Rotational levels of ¹¹⁵In¹⁹F up to J = 80

For the ¹Σ⁺ state of ¹¹⁵In¹⁹F, let ρ = r/(1.988 Å) > 0 be the scaled bond length and z = 1 − 1/ρ. At rotational quantum number J, in cm⁻¹,

H_J = 0.2616(−d²/dρ² + J(J + 1)/ρ²) + V, V = 284600z² − 375000z³ − 56000z⁴ − 1062000z⁵ + 10000000z⁶.

The constant B = 0.2616 belongs to the reduced mass 16.303 u. V was fitted to CCSD(T)/def2-TZVPP energies from 1.79 to 2.38 Å (rms error 2 cm⁻¹ about its unrounded minimum) and made to keep a single well outside that range; the rounded numbers define H_J.

Bound the lowest eigenvalue E(J) for J ≤ 80, and the rotational constant B₀ = 0.2616⟨1/ρ²⟩ of the J = 0 state. All claims are about this model, not about experiment.

Bounds, including the coefficients of linear ones, the range of B₀'s percentage change and any figure marked "at least", are rounded outwards (lower ones down, upper ones up). Gaps and percentages come from the printed numbers.

By Sturm's theorem V ≥ 209770z² for all z < 1. The right side is Kratzer's potential, 209770/ρ² − 419540/ρ + 209770. Its 1/ρ² term joins the centrifugal one, leaving a Coulomb problem at any J. With g = 209770/0.2616 = 801873.089 and n = ½ + √(g + (J + ½)²),

E(J) ≥ 209770·(1 − g/n²).

At J = 0, n = 895.973807 and E ≥ 234.1; at J = 80, n = 899.584723 and E ≥ 1912.8. The curve 210000(z − 0.0003)² − 1, also under V and with its own g = 802752.294, gives a lower bound β on the next level when n is raised by 1.

Trial functions ρ^p exp(−bρ) have rational moments. For J = 0 take p = 1042 and b = 1040, so that (2084 − k)⟨zᵏ⁺¹⟩ = (4 − 2k)⟨zᵏ⟩ + k⟨zᵏ⁻¹⟩ and ⟨z⟩ = 0.00192, ⟨z²⟩ = 0.000481920, ⟨z³⟩ = 1.84×10⁻⁶, ⟨z⁴⟩ = 6.93×10⁻⁷, ⟨z⁵⟩ = 2.21×10⁻⁹ and ⟨z⁶⟩ = 1.66×10⁻⁹. The kinetic energy is 0.2616·1040²/2083 = 135.836 and ⟨V⟩ = 137.154 − 0.691 − 0.039 − 0.002 + 0.017. The sum ε, rounded up below, is an upper bound, and with the variance σ² Temple's lower bound is ε − σ²/(β − ε).

J | Kratzer's bound | p | b | ε | σ² | β | Temple's bound
0 | 234.1 | 1042 | 1040 | 272.28 | 96.2 | 700 | 272.04
20 | 343.7 | 1042.4 | 1040 | 381.74 | 95.6 | 809.2 | 381.51
40 | 661.5 | 1039.6 | 1036 | 699.22 | 96.1 | 1125.7 | 698.98
60 | 1185.6 | 1035.5 | 1030 | 1223.30 | 96.6 | 1647.8 | 1223.06
80 | 1912.8 | 1032.2 | 1024 | 1951.64 | 95.5 | 2372.2 | 1951.40

At J = 80 the gap between the bounds, relative to the rotational energy 1679, is 2.3% with Kratzer's curve (200 ms) and 0.014% with Temple's (70 ms, given β). Mixing in the powers ρ^(p−2) to ρ^(p+2) gives [1951.57752, 1951.57766], or 8.3×10⁻⁶% (6 ms, given β, p and b), and with ρ^(p−4) to ρ^(p+4) the gap is 6.0×10⁻⁸% (7 ms). Those nine functions give 272.215985 ≤ E(0) ≤ 272.215986, 381.677653 ≤ E(20) ≤ 381.677654, 699.155697 ≤ E(40) ≤ 699.155698, 1223.237428 ≤ E(60) ≤ 1223.237429 and 1951.577639 ≤ E(80) ≤ 1951.577640.

H_J is linear in λ = J(J + 1), so E is a minimum of linear functions and concave in λ. It lies above the chord from λ = 0 to 6480, and below the line given by the J = 0 trial function, whose ⟨1/ρ²⟩ is 2080²/(2084·2083). For all 81 values of J at once,

272.215 + 0.25916λ ≤ E(J) ≤ 272.28 + 0.260722λ.

At J = 40 (λ = 1640) this reads 697.2374 ≤ E ≤ 699.86408. The chord loses 1.9 there, against 38 for Kratzer's curve.

B₀ is the slope at λ = 0, so it lies between the slopes of the chords on either side. The operator is just as well defined for the unphysical λ = ±¼. Thirteen functions give E ≥ 272.150804232 at λ = −¼, E ≤ 272.215985286 at 0 and E ≥ 272.281166309 at ¼, so 0.26072409 ≤ B₀ ≤ 0.26072422. Zero-point motion thus changes the rotational constant of ¹¹⁵In¹⁹F by −0.3349% to −0.3347%. Dunham's first-order estimate, with ω = 2√(0.2616·284600) and a₁ = −375000/284600 − 2, is B + 3B²(1 + a₁)/ω = 0.26072808, too high by at least 3.8×10⁻⁶.

Concavity also makes the rigid rotor E(0) + B₀λ an upper bound. Its certified excess, beside the usual centrifugal estimate (0.2616²/284600)λ², is:

J | excess | estimate
20 | [0.042448, 0.042506] | 0.0424169
40 | [0.64779, 0.64801] | 0.64674
60 | [3.22872, 3.22921] | 3.22109
80 | [10.1304, 10.1313] | 10.0970

At J = 80 the estimate is too low by at least 0.033.

Gaps and ratios use the printed bounds unless stated. Intermediate decimals and uncertified values are each rounded from full precision.